A moment hierarchy for Cr₁₅ as a pentagonal prism with all its sides capped

All 15 sites are Cr³⁺ (s = 3/2). H = Σ J Sᵢ·Sⱼ over 35 bonds (model values, cm⁻¹):
J = 8 on 1–2, 1–5, 2–3, 3–4, 4–5, 6–7, 6–10, 7–8, 8–9, 9–10
J = 4 on 1–6, 1–11, 1–15, 2–7, 2–11, 2–12, 3–8, 3–12, 3–13, 4–9, 4–13, 4–14, 5–10, 5–14, 5–15, 6–11, 6–15, 7–11, 7–12, 8–12, 8–13, 9–13, 9–14, 10–14, 10–15
It has 1.1×10⁹ states and 20 site symmetries. Enclose its ground-state energy E₀.

Bounds, including those in the coupled state's steps, are rounded outwards (lower ones down, upper ones up). Gaps and percentages come from the printed bounds.

Luttinger–Tisza. As a matrix, J + diag(μ) ⪰ 0 for μ = 16.95 on {1…10} and 3.47 on {11…15}. Then H + ½Σ μSᵢ² is a sum of squares, and E₀ ≥ −½Σ μ s(s+1) = −½(10×16.95×3.75 + 5×3.47×3.75) ≥ −350.35. With s² instead, unentangled states have ⟨H⟩ ≥ −210.21.

Or split H into solvable pieces and their symmetry images, and add up the minima. S(A) sums the spins on the sites A:
  2 S₁·S(2,5,6) ≥ −2×(3/2)×(9/2 + 1) = −16.5 [10 images]
  2 S(1,2,11)² ≥ 2×(1/2)×(3/2) = 1.5 [10 images]
Pairs in several pieces get their full J: 4 + 2×2 = 8 on 1–2; 2×2 = 4 on 1–6 (and pairs equivalent by symmetry). Subtract the squares' s(s+1) terms, 60×3.75 = 225. So E₀ ≥ −10×16.5 + 10×1.5 − 225 = −375. Luttinger–Tisza's optimum would make 2 S₁·S(2,5,6) ≈ −17.7, below its minimum.

From above, couple spins of sizes a and b to c (a ⊗ b → c), step by step. In a coupled state Sᵢ acts as gᵢS(A) (projection theorem), with g = 1 at first. Joining A to B adds the energy K times the product S(A)·S(B), where K = Σ J gᵢgⱼ over the bonds between them:
  Align S(1,4,10) to 9/2: g = 1/3.
  Align S(2,6,13,14) to 6: g = 1/4.
  Align S(3,7,9) to 9/2: g = 1/3.
  S(1,4,10) with S₅, 9/2 ⊗ 3/2 → 3: product (12 − 24.75 − 3.75)/2 = −8.25, K = 2×8×(1/3) + 4×(1/3) = 20/3, energy −55; g scales by (24.75 − 8.25)/12 = 11/8 and −3/8.
  S(3,7,9) with S₈, 9/2 ⊗ 3/2 → 3: product (12 − 24.75 − 3.75)/2 = −8.25, K = 4×(1/3) + 2×8×(1/3) = 20/3, energy −55; g scales by (24.75 − 8.25)/12 = 11/8 and −3/8.
  S(1,4,5,10) with S₁₂, 3 ⊗ 3/2 → 9/2: product (24.75 − 12 − 3.75)/2 = 4.5, K = 0, energy 0; g scales by (12 + 4.5)/24.75 = 2/3 and 1/3.
  S(3,7,8,9) with S₁₅, 3 ⊗ 3/2 → 9/2: product (24.75 − 12 − 3.75)/2 = 4.5, K = 0, energy 0; g scales by (12 + 4.5)/24.75 = 2/3 and 1/3.
  S(1,4,5,10,12) with S(3,7,8,9,15), 9/2 ⊗ 9/2 → 5: product (30 − 24.75 − 24.75)/2 = −9.75, K = 4×4×(11/36)×(1/3) + 2×8×(11/36)×(11/36) + 4×(11/36)×(11/36) + 2×4×(−1/4)×(1/3) = 917/324, energy < −27.59; g scales by 1/2 and 1/2.
  S(1,3,4,5,7,8,9,10,12,15) with S₁₁, 5 ⊗ 3/2 → 13/2: product (48.75 − 30 − 3.75)/2 = 7.5, K = 2×4×(11/72) = 11/9, energy 55/6; g scales by (30 + 7.5)/48.75 = 10/13 and 3/13.
  S(1,3,4,5,7…12,15) with S(2,6,13,14), 13/2 ⊗ 6 → 1/2: product (0.75 − 48.75 − 42)/2 = −45, K = 4×8×(55/468)×(1/4) + 8×4×(55/468)×(1/4) + 2×4×(−5/52)×(1/4) + 2×4×(3/13)×(1/4) + 2×4×(5/39)×(1/4) = 563/234, energy −2815/26.
So E₀ ≤ −2×55 − 27.59 + 55/6 − 2815/26 < −236.69, with S = 1/2.

Matrix-product states of spin 1/2 keeping 10, 30, 100 and 300 multiplets (24 s) certify E₀ ≤ −242.62, −252.82, −257.24 and −258.39. From below, minimize ⟨H⟩ over moments that obey ⟨O†O⟩ ≥ 0 for O in a growing span of operators, and two commutator conditions that any ground state meets. Quadratics are Sᵢ·Sⱼ, Sᵢ×Sⱼ and the symmetric traceless tensors SᵢᵃSⱼᵇ (also with i = j). Gaps are relative to the best trial energy, −258.39:
  the identity and the 15 spins, which is Luttinger–Tisza with the best μ (10 moments, <0.1 s): E₀ ≥ −350.19, gap 36%
  + quadratics on the 35 bonds (136 moments, 0.1 s): E₀ ≥ −277.45, gap 7.4%
  + quadratics on 80 pairs within distance 2 (326 moments, 0.3 s): E₀ ≥ −273.93, gap 6.0%
  + quadratics on all 105 pairs (339 moments, 0.4 s): E₀ ≥ −272.45, gap 5.4%
  + ⟨[H, Sᵢ·Sⱼ×Sₖ]⟩ = 0 (339 moments, 0.3 s): E₀ ≥ −272.00, gap 5.3%
  + ⟨[O†, [H, O]]⟩ ≥ 0 (339 moments, 1 s): E₀ ≥ −270.29, gap 4.6%
  + Sᵢ(Sⱼ·Sₖ) and Sᵢ·Sⱼ×Sₖ on connected sites (2896 moments, 14 s): E₀ ≥ −265.02, gap 2.6%
So −17.668 ≤ E₀/15 ≤ −17.226. Entanglement gains at least −210.21 + 258.39 = 48.18 cm⁻¹, and the enclosure's width, 6.63, is 14% of that.

The quadratics gain 77.74 in reaching −272.45. That bound falls to −282.52 (13% of the gain lost) without Sᵢ·Sⱼ, falls to −327.90 (71% of the gain lost) without Sᵢ×Sⱼ and falls to −272.71 (under 1% of the gain lost) without the tensors.

Uncertified mean ⟨Sᵢ·Sⱼ⟩ in the last relaxation (trial state in brackets), for 90 of the 105 pairs:
  distance 1: −2.12 (−2.13) on 10 pairs like 1–2, −1.91 (−1.94) on 5 pairs like 1–6, −0.72 (−0.61) on 20 pairs like 1–11
  distance 2: 0.60 (0.56) on 10 pairs like 1–3, 1.54 (1.50) on 10 pairs like 1–7, 0.08 (0.21) on 20 pairs like 1–12, 1.15 (0.59) on 5 pairs like 11–12
  distance 3: −0.61 (−0.63) on 10 pairs like 1–8
The pieces' gap of 45% arises as the trial state's unrounded correlations give 2 S₁·S(2,5,6) ≈ −12.4 against −16.5 and 2 S(1,2,11)² ≈ 9.1 against 1.5.

With ⟨H⟩ at most the trial energy, quadratics and commutators certify that in any ground state ⟨Sᵢ·Sⱼ⟩, averaged over the 20 pairs like 1–11, is in [−1.23, −0.26], out of [−3.75, 2.25]. Likewise S(S+1) ≤ 46.9, so the total spin is at most 11/2.